Order of two Bloch levels at k = (0, 1, 0) in a body-centred orthorhombic lattice with space group Imma

A particle in the infinite continuum has H = −∇² + V, with

V = 0.3 C₁ + 0.2 C₂ − 0.1 C₃
C₁ = sin y sin z
C₂ = cos x cos z
C₃ = cos 2z

The coordinates are the phases bᵢ·r of the conventional cell's reciprocal basis, so ∇² = ∂x² + 0.75∂y² + 1.25∂z², with energies in units of ħ²b₁²/2m. Reciprocal vectors G = (h, j, l) have integer entries with h + j + l even, and |G|² = h² + 0.75j² + 1.25l².

At Bloch vector k = (0, 1, 0), sector A is even under (x, y, z) → (−x, y, z) and (x, −y + π, z), and odd under (x, y + π, −z). Sector B is even under (−x, y, z), and odd under (−x, y + π, −z) and (x, −y + π, z). Bound their lowest levels, E_A and E_B, and Δ = E_B − E_A.

Bounds are rounded outwards (lower ones down, upper ones up). Percentages and bounds on Δ come from the printed numbers.

Term by term V ≥ −(0.3×1 + 0.2×1 + 0.1×1) = −0.6, and subdividing the cell proves V ≥ v = −0.374.

Sector A has symmetrized waves of kinetic energy 0.75, 1.25, 3, …, of which seven are needed.

function | kinetic energy t | mean square
f₁ = sin y | 0.75 | 1/2
f₂ = sin z | 1.25 | 1/2
f₃ = cos x sin y cos z | 3 | 1/8
f₄ = cos 2y sin z | 4.25 | 1/4
f₅ = sin y cos 2z | 5.75 | 1/4
f₆ = cos x sin 2z | 6 | 1/4
f₇ = sin 3z | 11.25 | 1/2

C₁f₁ = (1/2) f₂ − (1/2) f₄
C₂f₁ = f₃
C₃f₁ = f₅
Vf₁ = 0.15 f₂ + 0.2 f₃ − 0.15 f₄ − 0.1 f₅
C₁f₂ = (1/2) f₁ − (1/2) f₅
C₂f₂ = (1/2) f₆
C₃f₂ = −(1/2) f₂ + (1/2) f₇
Vf₂ = 0.15 f₁ + 0.05 f₂ − 0.15 f₅ + 0.1 f₆ − 0.05 f₇

So f₁ has energy θ = 0.75, and squared couplings (after normalization) w₂ = 0.15² = 0.0225, w₃ = 0.2²/4 = 0.01, w₄ = 0.15²/2 = 0.01125 and w₅ = 0.1²/2 = 0.005. Orthogonal to f₁ and f₂, H ≥ t + v ≥ 3 − 0.374 = 2.626. So E = 0.702 is a lower bound if the Schur complement of H − E on f₁ and f₂ is nonnegative. Each other function lowers that by at most the product of its couplings over t + v − E, which leaves 1/2 × [[a, b], [b, c]], with
a = 0.048 − 0.01/1.924 − 0.01125/3.174 − 0.005/4.674 ≥ 0.0381
c = 0.598 − 0.01125/4.674 − 0.005/4.924 − 0.0025/10.174 ≥ 0.5943
|b| = |0.15 − 0.0075/4.674| ≤ 0.1484
As a > 0 and ac ≥ b², E_A ≥ 0.702. From above, f₁ + u f₂ has energy (0.75 + 0.3 u + 1.3 u²)/(1 + u²), and u = −0.25 gives E_A ≤ 0.712.

Sector B starts at t = 0.75, 3, 4.25, …, of which eight are needed.

function | t | mean square
g₁ = cos y | 0.75 | 1/2
g₂ = cos x cos y cos z | 3 | 1/8
g₃ = sin 2y sin z | 4.25 | 1/4
g₄ = cos 2x cos y | 4.75 | 1/4
g₅ = cos y cos 2z | 5.75 | 1/4
g₆ = cos x sin 2y sin 2z | 9 | 1/8
g₇ = cos 2x cos y cos 2z | 9.75 | 1/8
g₈ = cos x cos y cos 3z | 13 | 1/8

C₁g₁ = (1/2) g₃
C₂g₁ = g₂
C₃g₁ = g₅
Vg₁ = 0.2 g₂ + 0.15 g₃ − 0.1 g₅
C₁g₂ = (1/4) g₆
C₂g₂ = (1/4) g₁ + (1/4) g₄ + (1/4) g₅ + (1/4) g₇
C₃g₂ = (1/2) g₂ + (1/2) g₈
Vg₂ = 0.05 g₁ − 0.05 g₂ + 0.05 g₄ + 0.05 g₅ + 0.075 g₆ + 0.05 g₇ − 0.05 g₈

Here θ = 0.75, and w₂ = 0.2²/4 = 0.01, w₃ = 0.15²/2 = 0.01125 and w₅ = 0.1²/2 = 0.005. Keeping g₁ and g₂, with E = 0.7406 below 4.25 − 0.374:
a = 0.0094 − 0.01125/3.1354 − 0.005/4.6354 ≥ 0.00473
c = 0.55235 − 0.00125/3.6354 − 0.00125/4.6354 − (9/6400)/7.8854 − 0.000625/8.6354 − 0.000625/11.8854 ≥ 0.55143
|b| = |0.05 + 0.0025/4.6354| ≤ 0.05054
As a > 0 and ac ≥ b², E_B ≥ 0.7406. From above, g₁ + u g₂ has energy (0.75 + 0.1 u + 0.7375 u²)/(1 + 0.25 u²), and u = −0.091 gives E_B ≤ 0.7455.

So far 0.0286 ≤ Δ ≤ 0.0435, which already puts A lower. Now let P project on a sector's n functions of least kinetic energy, listed above or not. Ritz's upper bound ignores the rest. Schur's lower bound keeps the couplings to them, but lowers V to −0.374 among them. Aronszajn's lowers W = V + 0.374 ≥ 0 to WP(PWP)⁻¹PW, and also bounds the second level, which Temple's inequality needs.

sector | n | Ritz (upper) | Schur | Aronszajn | Temple | (upper − best lower)/splitting | time
A | 1 | 0.750 | 0.643 | 0.662 | 0.563 | 237% | 5 ms
A | 3 | 0.7076 | 0.7036 | 0.7037 | 0.6863 | 11% | 4 ms
A | 7 | 0.70425 | 0.70412 | 0.70412 | 0.70313 | 0.35% | 5 ms
A | 16 | 0.7041348 | 0.7041335 | 0.7041335 | 0.7041116 | 0.0035% | 5 ms
A | 37 | 0.70413357 | 0.70413356 | 0.70413356 | 0.70413355 | 2.7×10⁻⁵% | 8 ms
B | 1 | 0.7500 | 0.7400 | 0.7402 | 0.7362 | 26% | 5 ms
B | 3 | 0.7424 | 0.7411 | 0.7412 | 0.7399 | 3.2% | 5 ms
B | 7 | 0.7412805 | 0.7412741 | 0.7412741 | 0.7412540 | 0.017% | 5 ms
B | 16 | 0.74127441 | 0.74127438 | 0.74127438 | 0.74127416 | 8.1×10⁻⁵% | 9 ms

Hence 0.03714081 ≤ Δ ≤ 0.03714085, and A is lower. Among all the levels at this k (uncertified), E_A is band 1 and E_B is band 2.

First-order perturbation theory gives Δ = 0, missing the splitting. Second order gives 0.75 − 0.0225/0.5 − 0.01/2.25 − 0.01125/3.5 − 0.005/5 ≈ 0.696341 for A, which is provably too low, by about 21% of |Δ|. For B it gives 0.75 − 0.01/2.25 − 0.01125/3.5 − 0.005/5 ≈ 0.741341, which is provably too high, by about 0.18% of |Δ|.

Against E_B ≈ 0.741274382 (from a more precise calculation), at n = 7 the Ritz value, 0.741280488, is 0.000006106 too high and the Schur bound, 0.741274117, is 0.000000265 too low. The omitted part of the state has mean kinetic energy 10.0 and mean potential 0.01 (uncertified), where the bound assumes −0.374. Giving every omitted function the least of their kinetic energies, 9, makes the Schur bound 0.741273069, which multiplies its error by 5.0. Using the floor −0.6 instead makes the Schur bound 0.741273950, which multiplies its error by 1.6.